Anticommuting sets for a compass model in a field on an infinite decorated chain of four sites per cell

Each site has a spin ½ with Pauli matrices X, Y, Z, and a string is a product of these. H is the sum of h over all shifts of the site numbers by multiples of 4. Enclose the ground-state energy per cell, e₀, for
  (a) h = −3X₁X₂ − 3Z₁Z₄ − 3Y₃Y₄ − 3Z₃Z₇ − 3X₄X₇ − 2X₁ − 2X₂ − 2X₃ − 2X₄
  (b) h = −2X₁X₂ − 4Z₁Z₄ − 2Y₃Y₄ − 2Z₃Z₇ − 4X₄X₇ − X₁ − X₂ − X₃ − X₄
  (c) h = 3Z₁Z₂ + X₁X₄ + 3Z₃Z₄ + 4X₃X₇ + Y₄Y₇ − Y₁ − Y₂ − Y₃ − Y₄

Bounds are rounded outwards (lower ones down, upper ones up). Percentages come from the rounded numbers as printed.

(a) Giving each term its own lowest eigenvalue, e₀ ≥ −23. After averaging the state over shifts, a string and its shifts have the same mean. These terms anticommute:
  X₁X₂ with Z₁Z₄
  Z₁Z₄ with Y₃Y₄, X₄X₇, X₁, X₄
  Y₃Y₄ with Z₃Z₇, X₄X₇, X₃, X₄
  Z₃Z₇ with X₄X₇, X₃, Y₇Y₈, X₇
  X₄X₇ with Y₇Y₈, Z₇Z₁₁
A sum Σ aP of mutually anticommuting strings squares to Σ a², so it is at least −√(Σ a²). Splitting the terms into such groups,
  −3X₁X₂ − 3Z₁Z₄ ≥ −√(9 + 9) = −3√2
  −3Y₃Y₄ − 3X₄X₇ − 3Z₃Z₇ ≥ −√(9 + 9 + 9) = −3√3
  −2X₁ − 2X₂ − 2X₃ − 2X₄ ≥ −8 (term by term)
and e₀ ≥ −8 − 3√2 − 3√3 ≥ −17.4388.

Putting a = ⟨P⟩ gives Σ⟨P⟩² ≤ 1 on any such set. These inequalities can be added with weights, even where the sets overlap. The weighted sets
  4 × {X₂}
  6 × {X₁X₂, Z₁Z₄}
  4 × {Z₁Z₄, X₁}
  4 × {Z₁Z₄, Y₃Y₄, X₄}
  5 × {Y₃Y₄, Z₃Z₇, X₃}
  7 × {Y₃Y₄, Z₃Z₇, X₄X₇}
add up to 6⟨X₁X₂⟩² + 14⟨Z₁Z₄⟩² + 16⟨Y₃Y₄⟩² + 12⟨Z₃Z₇⟩² + 7⟨X₄X₇⟩² + 4⟨X₁⟩² + 4⟨X₂⟩² + 5⟨X₃⟩² + 4⟨X₄⟩² ≤ 30. By Cauchy–Schwarz, with each squared coupling divided by its coefficient in that sum,
  ⟨h⟩² ≤ 30·(9/6 + 9/14 + 9/16 + 9/12 + 9/7 + 4/4 + 4/4 + 4/5 + 4/4) = 14349/56,
so e₀ ≥ −16.0073.

For an upper bound, take these blocks side by side (unnormalized, with Z = 1 on ↑), repeated every four sites:
  3|↑↑↑⟩ + 3|↑↑↓⟩ + 7|↑↓↑⟩ + 4|↑↓↓⟩ + 2|↓↑↑⟩ + 4|↓↑↓⟩ + 5|↓↓↑⟩ + 6|↓↓↓⟩ on sites 1, 3 and 4, with ⟨X₁⟩ = 77/82, ⟨X₃⟩ = 67/82, ⟨Z₃⟩ = −22/41, ⟨X₄⟩ = 75/82, ⟨Z₁Z₄⟩ = 14/41, ⟨Y₃Y₄⟩ = 17/82
  |↑⟩ + |↓⟩ on site 2, with ⟨X₂⟩ = 1
A term's mean is the product of its parts' means in the blocks. This gives ⟨h⟩ = −3·(77/82) − 3·(14/41) − 3·(17/82) − 3·(−22/41)·(−22/41) − 3·(75/82)·(67/82) − 2·(77/82) − 2 − 2·(67/82) − 2·(75/82) ≤ −14.9106.

Hence −16.0073 ≤ e₀ ≤ −14.9106, a gap of 7.4% of the trial energy's depth below the spectrum's mean (at 0). A ring of 12 sites gives −15.429 (uncertified).

(b) Term by term, e₀ ≥ −18. Grouping the terms,
  −X₃ − 2Z₃Z₇ ≥ −√(1 + 4) = −√5
  −4Z₁Z₄ − 2Y₃Y₄ − 4X₄X₇ ≥ −√(16 + 4 + 16) = −6
  −X₁ − X₂ − 2X₁X₂ − X₄ ≥ −5 (term by term)
and e₀ ≥ −11 − √5 ≥ −13.2361.

The weighted sets
  1 × {X₂}
  2 × {X₁X₂, Z₁Z₄}
  1 × {Z₁Z₄, X₁}
  1 × {Z₁Z₄, Y₃Y₄, X₄}
  2 × {Z₁Z₄, Y₃Y₄, X₄X₇}
  1 × {Y₃Y₄, Z₃Z₇, X₃}
  2 × {Y₃Y₄, Z₃Z₇, X₄X₇}
add up to 2⟨X₁X₂⟩² + 6⟨Z₁Z₄⟩² + 6⟨Y₃Y₄⟩² + 3⟨Z₃Z₇⟩² + 4⟨X₄X₇⟩² + ⟨X₁⟩² + ⟨X₂⟩² + ⟨X₃⟩² + ⟨X₄⟩² ≤ 10. By Cauchy–Schwarz,
  ⟨h⟩² ≤ 10·(4/2 + 16/6 + 4/6 + 4/3 + 16/4 + 1 + 1 + 1 + 1) = 440/3,
so e₀ ≥ −12.1107.

For an upper bound, start from the uniform mixture with X₁ = X₂ = X₄ = X₄X₇ = 1, repeated every four sites. With c = cos θ and s = sin θ, U = exp(iθG/2) has U†PU = cP + i·sPG if P anticommutes with G. Apply U, with all its repeats, in turn for
  G = Z₁Y₄, c₁ = 15/17, s₁ = 8/17
  G = Y₃Z₄, c₂ = 40/41, s₂ = −9/41
Only products of the fixed strings have nonzero means in the starting state, so ⟨X₁X₂⟩ = ⟨X₁⟩ = c₁ = 15/17, ⟨Z₁Z₄⟩ = s₁ = 8/17, ⟨Y₃Y₄⟩ = −c₁s₂ = 135/697, ⟨Z₃Z₇⟩ = 0, ⟨X₄X₇⟩ = c₁c₂² = 24000/28577, ⟨X₂⟩ = 1, ⟨X₃⟩ = c₂ = 40/41, ⟨X₄⟩ = c₁c₂ = 600/697. This gives ⟨h⟩ = −2·(15/17) − 4·(8/17) − 2·(135/697) − 4·(24000/28577) − 15/17 − 1 − 40/41 − 600/697 ≤ −11.1125.

Hence −12.1107 ≤ e₀ ≤ −11.1125, a gap of 9.0% of the trial energy's depth below the spectrum's mean (at 0). A ring of 12 sites gives −11.418.

(c) Term by term, e₀ ≥ −16. These terms anticommute:
  Z₁Z₂ with X₁X₄, Y₁, Y₂
  X₁X₄ with Z₃Z₄, Y₄Y₇, Y₁, Y₄
  Z₃Z₄ with X₃X₇, Y₄Y₇, Y₃, Y₄
  X₃X₇ with Y₄Y₇, Y₃, Z₇Z₈, Y₇
  Y₄Y₇ with Z₇Z₈, X₇X₁₁
Grouping the terms,
  −Y₁ + 3Z₁Z₂ + X₁X₄ ≥ −√(1 + 9 + 1) = −√11
  3Z₃Z₄ + 4X₃X₇ + Y₄Y₇ ≥ −√(9 + 16 + 1) = −√26
  −Y₂ − Y₃ − Y₄ ≥ −3 (term by term)
and e₀ ≥ −3 − √11 − √26 ≥ −11.4157.

The weighted sets
  3 × {Z₁Z₂, Y₂}
  3 × {Z₁Z₂, X₁X₄, Y₁}
  2 × {X₁X₄, Z₃Z₄, Y₄}
  4 × {Z₃Z₄, X₃X₇, Y₃}
  4 × {Z₃Z₄, X₃X₇, Y₄Y₇}
add up to 6⟨Z₁Z₂⟩² + 5⟨X₁X₄⟩² + 10⟨Z₃Z₄⟩² + 8⟨X₃X₇⟩² + 4⟨Y₄Y₇⟩² + 3⟨Y₁⟩² + 3⟨Y₂⟩² + 4⟨Y₃⟩² + 2⟨Y₄⟩² ≤ 16. By Cauchy–Schwarz,
  ⟨h⟩² ≤ 16·(9/6 + 1/5 + 9/10 + 16/8 + 1/4 + 1/3 + 1/3 + 1/4 + 1/2) = 1504/15,
so e₀ ≥ −10.0134.

For an upper bound, start from the uniform mixture with Y₁ = Y₂ = Y₄ = 1, X₃X₇ = −1, repeated every four sites. Apply U, with all its repeats, in turn for
  G = Z₁X₂, c₁ = 3/5, s₁ = 4/5
  G = Z₃X₄, c₂ = 12/13, s₂ = 5/13
  G = X₁Z₄, c₃ = 40/41, s₃ = −9/41
Then ⟨Z₁Z₂⟩ = −s₁c₃ = −32/41, ⟨X₁X₄⟩ = c₂s₃ = −108/533, ⟨Z₃Z₄⟩ = −s₂ = −5/13, ⟨X₃X₇⟩ = −c₂² = −144/169, ⟨Y₄Y₇⟩ = ⟨Y₃⟩ = 0, ⟨Y₁⟩ = c₁c₃ = 24/41, ⟨Y₂⟩ = c₁ = 3/5, ⟨Y₄⟩ = c₂c₃ = 480/533. This gives ⟨h⟩ = 3·(−32/41) − 108/533 + 3·(−5/13) + 4·(−144/169) − 24/41 − 3/5 − 480/533 ≤ −9.1921.

Hence −10.0134 ≤ e₀ ≤ −9.1921, a gap of 8.9% of the trial energy's depth below the spectrum's mean (at 0). A ring of 12 sites, which the trial state does not fit, gives −7.875.